Casimir bounds for Fe₁₄ as a ring of 14 with third-neighbour bonds

All 14 sites are Fe³⁺ (s = 5/2). H = Σ J Sᵢ·Sⱼ over 28 bonds (model values, cm⁻¹):
J = 60 on 1–4, 1–12, 2–5, 2–13, 3–6, 3–14, 4–7, 5–8, 6–9, 7–10, 8–11, 9–12, 10–13, 11–14
J = 40 on 1–2, 1–14, 2–3, 3–4, 4–5, 5–6, 6–7, 7–8, 8–9, 9–10, 10–11, 11–12, 12–13, 13–14
Bound E₀, the lowest of its 7.8×10¹⁰ energies, by splitting H into solvable pieces.

Bounds, including those in the coupled state's steps, are rounded outwards (lower ones down, upper ones up). Gaps, the slack and its shares come from the printed numbers.

If H is a sum of pieces, E₀ is at least the sum of their lowest eigenvalues. S(A) sums the spins on the sites A, so S(A)² = Σ s(s+1) + 2Σ Sᵢ·Sⱼ. Two such spins of sizes a and b, coupled to c (written a ⊗ b → c), have S(A)·S(B) = [c(c+1) − a(a+1) − b(b+1)]/2. Images are under the 28 symmetries generated by (2 14)(3 13)(4 12)(5 11)(6 10)(7 9) and (1 2 3 4 5 6 7 8 9 10 11 12 13 14).

Minimizing each bond, E₀ ≥ −14×40×(5/2)×(5/2 + 1) − 14×60×(5/2)×(5/2 + 1) = −12250. That would need S₁·S(2,4,12,14) = −4×8.75 = −35, below its minimum −27.5.

A star is a site with some of its neighbours. A linear program shares the couplings among stars:
  10 S₁·S(2,4,12,14) ≥ −10×(5/2)×(10 + 1) = −275 [14 images]
  10 S₁·S(2,4,12) ≥ −10×(5/2)×(15/2 + 1) = −212.5 [28 images]
Pairs in several pieces get their full J: 4×10 = 40 on 1–2; 6×10 = 60 on 1–4 (and pairs equivalent by symmetry). So E₀ ≥ −14×275 − 28×212.5 = −9800. Bicliques such as S(1,3)·S(2,4,14) gain nothing.

Any state's mean energy bounds E₀ from above. A collinear state with 2, 4, 6, 8, 10, 12, 14 down satisfies every bond and gives −14×375 − 14×250 = −8750. In a coupled state Sᵢ acts as gᵢS(A) (projection theorem), with g = 1 at first. Joining A to B adds the energy K times the product S(A)·S(B), where K = Σ J gᵢgⱼ over the bonds between them:
  Align S(1,3,11,13) to 10: g = 1/4.
  Align S(2,4,6,8) to 10: g = 1/4.
  S(2,4,6,8) with S₅, 10 ⊗ 5/2 → 15/2: product (63.75 − 110 − 8.75)/2 = −27.5, K = 2×60×(1/4) + 2×40×(1/4) = 50, energy −1375; g scales by (110 − 27.5)/63.75 = 22/17 and −5/17.
  S(2,4,5,6,8) with S₁₀, 15/2 ⊗ 5/2 → 10: product (110 − 63.75 − 8.75)/2 = 18.75, K = 0, energy 0; g scales by (63.75 + 18.75)/110 = 3/4 and 1/4.
  S(1,3,11,13) with S₁₄, 10 ⊗ 5/2 → 15/2: product (63.75 − 110 − 8.75)/2 = −27.5, K = 2×40×(1/4) + 2×60×(1/4) = 50, energy −1375; g scales by (110 − 27.5)/63.75 = 22/17 and −5/17.
  S(2,4,5,6,8,10) with S₇, 10 ⊗ 5/2 → 15/2: product (63.75 − 110 − 8.75)/2 = −27.5, K = 60×(33/136) + 2×40×(33/136) + 60×(1/4) = 1665/34, energy −91575/68; g scales by (110 − 27.5)/63.75 = 22/17 and −5/17.
  S(1,3,11,13,14) with S₉, 15/2 ⊗ 5/2 → 10: product (110 − 63.75 − 8.75)/2 = 18.75, K = 0, energy 0; g scales by (63.75 + 18.75)/110 = 3/4 and 1/4.
  S(2,4…8,10) with S₁₂, 15/2 ⊗ 5/2 → 10: product (110 − 63.75 − 8.75)/2 = 18.75, K = 0, energy 0; g scales by (63.75 + 18.75)/110 = 3/4 and 1/4.
  S(1,3,9,11,13,14) with S(2,4…8,10,12), 10 ⊗ 10 → 0: product (0 − 110 − 110)/2 = −110, K > 47.01716, energy < −5171.88.
So E₀ ≤ −2×1375 − 91575/68 − 5171.88 < −9268.5, with S = 0.

method | certified E₀ | relative gap to −9472.1
28 bonds | ≥ −12250.0 | 29%
+ 154 stars | ≥ −9800.0 | 3.5%
+ 42 bicliques | ≥ −9800.0 | 3.5%
+ mixtures of S(A)², S(B)², S(A)·S(B) on pairs, ≤ 6 connected sites, stars or bicliques (<0.1 s) | ≥ −9800.0 | 3.5%
SDP, ⟨O†O⟩ ≥ 0 for O linear in the spins (7 moments, <0.1 s) | ≥ −12250.1 | 29%
SDP, O quadratic (194 moments, 0.4 s) | ≥ −9481.1 | 0.095%
collinear | ≤ −8750.0 | 7.6%
coupled | ≤ −9268.5 | 2.1%
matrix-product state (80 multiplets kept, S = 0, 4 s) | ≤ −9472.1 | 0

Uncertified ⟨Sᵢ·Sⱼ⟩, averaged over images, in the matrix-product state (coupled state in brackets): −6.62 (−6.62) on 1–2, −6.87 (−6.62) on 1–4. The last split's slack, −9472.1 + 9800 = 327.9, divides among its pieces by how far their means in that state (from unrounded correlations) exceed their minima:
piece | mean | minimum | share with images
10 S₁·S(2,4,12) | −203.5 | −212.5 | 77%
10 S₁·S(2,4,12,14) | −269.6 | −275 | 23%